Ground-state bootstrap of a soft mode with two components

On the whole of ℝ², with ħ = 1, H = ½(p_x² + p_y²) + V and
  V = −(x² + y²) + 0.25(x² + y²)² + 0.5x²y² − 0.5(x + y) + 0.5(x³ − 3xy²).
Bound the ground energy E₀ on both sides.

Bounds, including derived ones, are rounded outwards (lower ones down, upper ones up). Widths, growth factors and percentages come from the printed numbers, and keep two significant digits.

Expanded, V = 0.25x⁴ + x²y² + 0.25y⁴ + 0.5x³ − 1.5xy² − x² − y² − 0.5x − 0.5y. The partial derivatives of V are
  V_x = x³ + 2xy² + 1.5x² − 1.5y² − 2x − 0.5
  V_y = 2x²y + y³ − 3xy − 2y − 0.5
Stationarity, ⟨[H, O]⟩ = 0, gives
  O = xp_x: ⟨p_x²⟩ = ⟨x⁴⟩ + 2⟨x²y²⟩ + 1.5⟨x³⟩ − 1.5⟨xy²⟩ − 2⟨x²⟩ − 0.5⟨x⟩
  O = yp_y: ⟨p_y²⟩ = 2⟨x²y²⟩ + ⟨y⁴⟩ − 3⟨xy²⟩ − 2⟨y²⟩ − 0.5⟨y⟩
  O = p_x: ⟨x³⟩ + 2⟨xy²⟩ + 1.5⟨x²⟩ − 1.5⟨y²⟩ − 2⟨x⟩ − 0.5 = 0
  O = p_y: 2⟨x²y⟩ + ⟨y³⟩ − 3⟨xy⟩ − 2⟨y⟩ − 0.5 = 0
So E₀ = ⟨ε⟩, with ε = 0.75x⁴ + 3x²y² + 0.75y⁴ + 1.25x³ − 3.75xy² − 2x² − 2y² − 0.75x − 0.75y.

Every state has ⟨O†O⟩ ≥ 0, and the ground state also has ⟨O†[H, O]⟩ ≥ 0, as O cannot lower its energy. For O = ∂_x + W, with a polynomial W, these are ⟨P⟩ ≥ 0 and ⟨N⟩ ≥ 0, where
  P = xV_x + W² − W_x, N = ½V_xx − 2WV_x + 0.5|∇W|², and likewise in the other variables.

From below:
  O = ∂_x − 0.45 + 0.94x − 0.34y + 0.46x² + 0.32xy − 0.14y²: P₁ = 1.2116x⁴ + 0.2944x³y + 1.9736x²y² − 0.0896xy³ + 0.0196y⁴ + 2.3648x³ + 0.2888x²y − 1.9808xy² + 0.0952y³ − 1.5304x² − 0.9272xy + 0.2416y² − 2.266x − 0.014y − 0.7375
  O = ∂_y − 1.4 + 0.22x + 0.9y + 0.36x² − 0.98xy + 0.31y²: P₂ = 0.1296x⁴ − 0.7056x³y + 3.1836x²y² − 0.6076xy³ + 1.0961y⁴ + 0.1584x³ + 0.2168x²y − 4.6276xy² + 0.558y³ − 0.9596x² + 3.14xy − 2.058y² + 0.364x − 3.64y + 1.06
  ε − 0.5P₁ − 0.5P₂ = 0.0794x⁴ + 0.2056x³y + 0.4214x²y² + 0.3486xy³ + 0.19215y⁴ − 0.0116x³ − 0.2528x²y − 0.4458xy² − 0.3266y³ − 0.755x² − 1.1064xy − 1.0918y² + 0.201x + 1.077y − 0.16125
This equals −2.33 + vᵀGv, where the positive pivots of G's Gaussian elimination show that it is a sum of squares:
  v = (y², xy, x², y, x, 1), G = [0.19215, 0.1743, 0.111, −0.1633, −0.0406, −0.632; 0.1743, 0.1994, 0.1028, −0.1823, −0.0313, −0.582; 0.111, 0.1028, 0.0794, −0.0951, −0.0058, −0.394; −0.1633, −0.1823, −0.0951, 0.1722, 0.0288, 0.5385; −0.0406, −0.0313, −0.0058, 0.0288, 0.033, 0.1005; −0.632, −0.582, −0.394, 0.5385, 0.1005, 2.16875], pivots ≈ 0.19, 0.041, 0.015, 0.0051, 0.0028, 0.031
Hence E₀ ≥ −2.33.

From above:
  O = ∂_x + 1.3x + 0.1y: N₃ = −2.6x⁴ − 0.2x³y − 5.2x²y² − 0.4xy³ − 3.9x³ − 0.3x²y + 3.9xy² + 0.3y³ + 6.7x² + 0.4xy + y² + 2.8x + 0.1y − 0.15
  O = ∂_y + 0.1x + 2.1y: N₄ = −0.4x³y − 8.4x²y² − 0.2xy³ − 4.2y⁴ + 0.6x²y + 12.6xy² + x² + 0.4xy + 9.9y² − 1.4x + 2.1y + 1.21
  −ε − 0.31N₃ − 0.2N₄ + 0.01V_x = 0.056x⁴ + 0.142x³y + 0.292x²y² + 0.164xy³ + 0.09y⁴ − 0.031x³ − 0.027x²y + 0.041xy² − 0.093y³ − 0.262x² − 0.204xy − 0.305y² + 0.142x + 0.299y − 0.2005
This equals −0.8 + vᵀGv:
  v = (y², xy, x², y, x, 1), G = [0.09, 0.082, 0.0631, −0.0465, −0.0166, −0.203; 0.082, 0.1658, 0.071, 0.0371, 0.0111, −0.141; 0.0631, 0.071, 0.056, −0.0246, −0.0155, −0.149; −0.0465, 0.0371, −0.0246, 0.101, 0.039, 0.1495; −0.0166, 0.0111, −0.0155, 0.039, 0.036, 0.071; −0.203, −0.141, −0.149, 0.1495, 0.071, 0.5995], pivots ≈ 0.090, 0.091, 0.0098, 0.0062, 0.016, 0.097
Hence E₀ ≤ 0.8.

Give weight 1 to x and y and weight 2 to each momentum. Both conditions, for all O up to a total weight, and stationarity, for products of two such O, form a semidefinite program in the moments. Its least and greatest ⟨H⟩ bound E₀, and its duals are checked exactly. The width between the bounds is relative to the zero-point energy, E₀ − min V ≈ 2.65.

constraints | free moments | lower | upper | width | seconds
⟨V⟩ with position moments only | 14 | −4.0222 | none | — | 0.01
weight 2, without ⟨O†[H, O]⟩ ≥ 0 | 11 | −2.26 | none | — | 0.02
weight 2 (8 operators) | 17 | −2.26 | 0.54 | 1.1 | 0.03
weight 3 (16 operators) | 35 | −1.439 | 0.10 | 0.58 | 0.1
weight 4 (30 operators) | 52 | −1.3708 | −0.25 | 0.42 | 0.6
weight 5 (50 operators) | 85 | −1.369734 | −1.358 | 0.0044 | 3
weight 6 (80 operators) | 115 | −1.36971239 | −1.3697050 | 2.8×10⁻⁶ | 12
weight 7 (120 operators) | 167 | −1.36971213 | −1.36971211 | 7.5×10⁻⁹ | 76

Trial states give E₀ ≤ −1.348 (Hartree product) and E₀ ≤ −1.36971212 (44 oscillator states a variable). The bootstrap's upper bound passes the first at weight 5.

With constraints left out at weight 5, each bound's distance from the opposite end of the best interval, [−1.36971213, −1.36971212], grows by the factor in brackets:

restriction | lower | upper
momenta appear in no product | −1.396 (×1200) | 0.23 (×140)
no product of two momenta | −1.36996 (×11) | −0.28 (×93)
no O above weight 2 mixes variables | −1.382 (×560) | −0.01 (×120)
⟨O†O⟩ only without momenta | −1.36997 (×12) | −0.31 (×90)
⟨O†[H, O]⟩ ≥ 0 only to weight 4, stationarity kept | −1.3708 (×50) | −0.25 (×96)

The same constraints bound other means. The further columns are uncertified.

mean of | certified at weight 5 | a loose optimum at weight 2, without ⟨O†[H, O]⟩ ≥ 0 | Hartree product state
x | [0.719, 0.747] | −0.35 | 0.76
y | [1.512, 1.529] | 0.62 | 1.54
x² | [0.754, 0.785] | 2.34 | 0.76
y² | [2.575, 2.601] | 1.89 | 2.62
xy | [1.136, 1.151] | 0.54 | 1.16
x⁴ | [1.03, 1.21] | 9.58 | 1.03
p_x² | [1.3354, 1.3425] | 0.42 | 1.38

The covariance of x and y is in [−0.007, 0.064], which leaves its sign open. The variance of y is at least 0.237, so the dipole sum rule makes its polarizability at least 4 × 0.237² ≥ 0.224. A Gaussian with variances 0.18 and 0.22, centred at (0.76, 1.6), gives E₀ ≤ −1.3102, above the best upper bound by 2.2% of the zero-point energy.